A particle in an octomino

· A B C D
E F · · ·
G H · · ·

A to H are unit squares. Bound the lowest eigenvalue λ of the continuum −∇² in the lettered region, with ψ = 0 on its walls. Is the five-point finite-difference eigenvalue a bound here?

Bounds are rounded outwards (lower ones down, upper ones up). Gaps and percentages come from the printed bounds.

Enlarging the region lowers λ, so the enclosing 5×3 box gives λ ≥ π²(1/25 + 1/9) ≥ 1.491. Rounding it into a disc of the same area 8 also lowers it (Faber–Krahn), so λ ≥ 2.4048²π/8 ≥ 2.271. Along a wall-to-wall chord of length ℓ, the kinetic energy is at least π²/ℓ² per unit probability. Summed over the axis-parallel chords through a point, 1/ℓ² is 1/16 + 1/9 = 25/144 in A; 1/9 + 1/4 = 13/36 in F and H; 1/4 + 1/4 = 1/2 in E and G; 1/16 + 1 = 17/16 in B, C and D. So λ ≥ 25π²/144 ≥ 1.713.

The inscribed 2×2 rectangle EFGH gives λ ≤ π²/2 ≤ 4.935. A better trial state mixes the normalized ground states of two rectangles, each extended by zero: u₁ on EFGH (2×2, level 4.935) and u₂ on AFH (1×3, level 10.97). Where they overlap, (∫uᵢuⱼ, ∫∇uᵢ·∇uⱼ) is (0.486, 1.74) for u₁u₂. These are rounded to the safe side, and ψ = 10u₁ + u₂ has ∫ψ² ≥ 110.72 and ∫|∇ψ|² ≤ 539.27, so λ ≤ 4.871.

Hersch's method gives each shared edge its own number p, and adds p∫ψ² over that edge to the energy on one side and −p∫ψ² on the other, which changes nothing in total. Each square then separates into intervals with these Robin coefficients at their ends (∞ at walls), and λ is at least the lowest square's level. The table gives each interval's two coefficients and its ground state, with rounded constants and coordinates measured within the square, and adds up the exact levels, each rounded down.

square | x ends: ground state | y ends: ground state | level ≥
A | (∞, 2.32): sin(2.35x) | (−1.33, ∞): sinh(1.03(1−y)) | 5.52 − 1.06 = 4.46
B | (−2.32, 2.33): sinh(2.32(1−x) + 3.1) | (∞, ∞): sin(πy) | −5.39 + 9.86 = 4.47
C | (−2.33, 2.37): sinh(2.33(1−x) + 2.4) | (∞, ∞): sin(πy) | −5.43 + 9.86 = 4.43
D | (−2.37, ∞): sinh(2.33(1−x)) | (∞, ∞): sin(πy) | −5.41 + 9.86 = 4.45
E | (∞, −0.45): sin(1.22x) | (0.26, ∞): sin(1.72(1−y)) | 1.47 + 2.96 = 4.43
F | (0.45, ∞): sin(1.81(1−x)) | (0.2, 1.33): cos(1.07y − 0.18) | 3.29 + 1.15 = 4.44
G | (∞, 0.03): sin(1.59x) | (∞, −0.26): sin(1.39y) | 2.52 + 1.91 = 4.43
H | (−0.03, ∞): sin(1.55(1−x)) | (∞, −0.2): sin(1.43y) | 2.40 + 2.05 = 4.45

Hence λ ≥ 4.43, set by C, E and G. Subdividing tightens this. Each row below uses the optimal p on its grid for the lower bound, and Rayleigh–Ritz with piecewise biquadratic functions for the upper one. Graded parts grow as 1:3:5:… from both ends.

parts per side | numbers p | functions | lower | upper | gap/upper | time
1 | 8 | 17 | 4.44 | 4.75 | 6.5% | 9 ms
2 equal | 48 | 97 | 4.57 | 4.70 | 2.8% | 20 ms
4 equal | 224 | 449 | 4.631 | 4.686 | 1.2% | 30 ms
8 equal | 960 | 1921 | 4.658 | 4.682 | 0.51% | 0.1 s
8 graded | 960 | 1921 | 4.668 | 4.680 | 0.26% | 0.1 s
16 graded | 3968 | 7937 | 4.6761 | 4.6795 | 0.073% | 0.5 s

The certificate's 4.43 closes 90% of the gap between Faber–Krahn's 2.271 and the upper bound 4.6795.

On a box, the five-point Laplacian always underestimates λ. On this region it gives, in floating point:

spacing | inner points | eigenvalue | verdict
1/2 | 17 | 4.5659 | too low
1/3 | 49 | 4.6542 | too low
1/4 | 97 | 4.6776 | inside the enclosure
1/6 | 241 | 4.6881 | too high
1/8 | 449 | 4.6890 | too high
1/12 | 1057 | 4.6873 | too high
1/16 | 1921 | 4.6857 | too high
1/24 | 4417 | 4.6836 | too high

It errs on both sides, so it is no bound of either kind.